Ground-state phase diagram of the Ising model on the chain

The infinite chain has a site at every integer x, and R is the distance between two sites. Each site has a spin σ = ±1, and H = Σ J σᵢσⱼ, counting each pair once, with couplings labelled by symmetry class.

class | R² | example | pairs per site
1 | 1 | 0 to 1 | 1
2 | 4 | 0 to 2 | 1
4 | 16 | −3 to 1 | 1
6 | 36 | −4 to 2 | 1

Bound the ground-state energy per site, E₀, for all real J₁, J₂, J₄ and J₆.

With spatial averages C = ⟨σᵢσⱼ⟩, the energy per site is E = J₁C₁ + J₂C₂ + J₄C₄ + J₆C₆. An inequality that holds in every state of a small cluster can be averaged over all the cluster's symmetry images. That makes it a linear constraint on these moments in any configuration, periodic or not. Below, a, b, c, … are the values on a cluster's sites, in order, and brackets give the classes of their pairs.

On the straight row a at 0, b at 1, c at 2 [ab, bc in class 1; ac in 2], ⟨(a−b+c)²⟩ = 3 − 4C₁ + 2C₂ ≥ 1, as the sum is odd, so L₁ = 1 − 2C₁ + C₂ ≥ 0.
On the straight row a at −2, b at 0, c at 2 [ab, bc in 2; ac in 4], (a−b+c)² ≥ 1 gives L₂ = 1 − 2C₂ + C₄ ≥ 0.
On the straight row −4, 0, 2 [bc in 2; ab in 4; ac in 6], (a−b+c)² ≥ 1 gives L₃ = 1 − C₂ − C₄ + C₆ ≥ 0.
On the sites of L₃, (a+b−c)² ≥ 1 gives L₄ = 1 − C₂ + C₄ − C₆ ≥ 0.
On the sites of L₃, (b+c−a)² ≥ 1 gives L₅ = 1 + C₂ − C₄ − C₆ ≥ 0.
On the sites of L₃, (a+b+c)² ≥ 1 gives L₆ = 1 + C₂ + C₄ + C₆ ≥ 0.
On the sites of L₂, (a+b+c)² ≥ 1 gives L₇ = 1 + 2C₂ + C₄ ≥ 0.
On the sites of L₁, (a+b+c)² ≥ 1 gives L₈ = 1 + 2C₁ + C₂ ≥ 0.

These enclose a polytope with 9 vertices. As E is linear, its least value at a vertex bounds E₀ from below.

vertex | k with Lₖ = 0 | C₁ | C₂ | C₄ | C₆ | E
I | 1, 2, 3, 4, 5 | 1 | 1 | 1 | 1 | J₁ + J₂ + J₄ + J₆
II | 2, 3, 4, 5, 8 | −1 | 1 | 1 | 1 | J₂ + J₄ + J₆ − J₁
III | 4, 5, 7, 8 | −1/3 | −1/3 | −1/3 | 1 | (3J₆ − J₁ − J₂ − J₄)/3
IV | 1, 3, 5, 6, 7, 8 | 0 | −1 | 1 | −1 | J₄ − J₂ − J₆
V | 1, 4, 5, 7 | 1/3 | −1/3 | −1/3 | 1 | (J₁ − J₂ − J₄ + 3J₆)/3
VI | 1, 2, 4, 6, 7 | 1/2 | 0 | −1 | 0 | (J₁ − 2J₄)/2
VII | 2, 4, 6, 7, 8 | −1/2 | 0 | −1 | 0 | (−J₁ − 2J₄)/2
VIII | 1, 2, 3, 6 | 2/3 | 1/3 | −1/3 | −1 | (2J₁ + J₂ − J₄ − 3J₆)/3
IX | 2, 3, 6, 8 | −2/3 | 1/3 | −1/3 | −1 | (J₂ − 2J₁ − J₄ − 3J₆)/3

Periodic structures realize these:
I: σ = +1 everywhere.
II: σ = −1 only where x ≡ 0 mod 2 (2-site cell).
III: σ = −1 only where x ≡ 0 mod 3 (3-site cell).
IV: σ = −1 only where x ≡ 0, 1 mod 4 (4-site cell).
V: σ = +1 only where x ≡ 0, 1 mod 6 (6-site cell).
VI: σ = −1 only where x ≡ 0, 1, 2, 3 mod 8 (8-site cell).
VII: σ = −1 only where x ≡ 0, 1, 3, 6 mod 8 (8-site cell).
VIII: σ = −1 only where x ≡ 0, 1, 2, 3, 4, 5 mod 12 (12-site cell).
IX: σ = −1 only where x ≡ 0, 1, 3, 5, 8, 10 mod 12 (12-site cell).

As all 9 are realized, the bound is always exact. A realized vertex is a ground state wherever no adjacent vertex (in brackets) is lower, for example:
VII: 2J₂ + 4J₄ + 2J₆ ≥ J₁ (II), J₁ + 4J₄ + 6J₆ ≥ 2J₂ (III), J₁ + 4J₄ ≥ 2J₂ + 2J₆ (IV), J₁ ≥ 0 (VI), 2J₂ + 4J₄ ≥ J₁ + 6J₆ (IX).
VIII: J₁ + 2J₂ + 4J₄ + 6J₆ ≥ 0 (I), 2J₄ ≥ J₁ + 2J₂ (IV), 6J₆ ≥ J₁ + 2J₂ + 4J₄ (VI), J₁ ≤ 0 (IX).
IX: 2J₂ + 4J₄ + 6J₆ ≥ J₁ (II), J₁ + 2J₄ ≥ 2J₂ (IV), J₁ + 6J₆ ≥ 2J₂ + 4J₄ (VII), J₁ ≥ 0 (VIII).

The last table starts from the box in which each moment has its own range, and admits the Lₖ by cluster size. It counts the region's vertices and those that a structure realizes. The searches whose results were kept took 0.4 s.

inequalities | vertices | realized | relative volume
none | 16 | 2 | 9.00
up to 3 sites | 9 | 9 | 1.00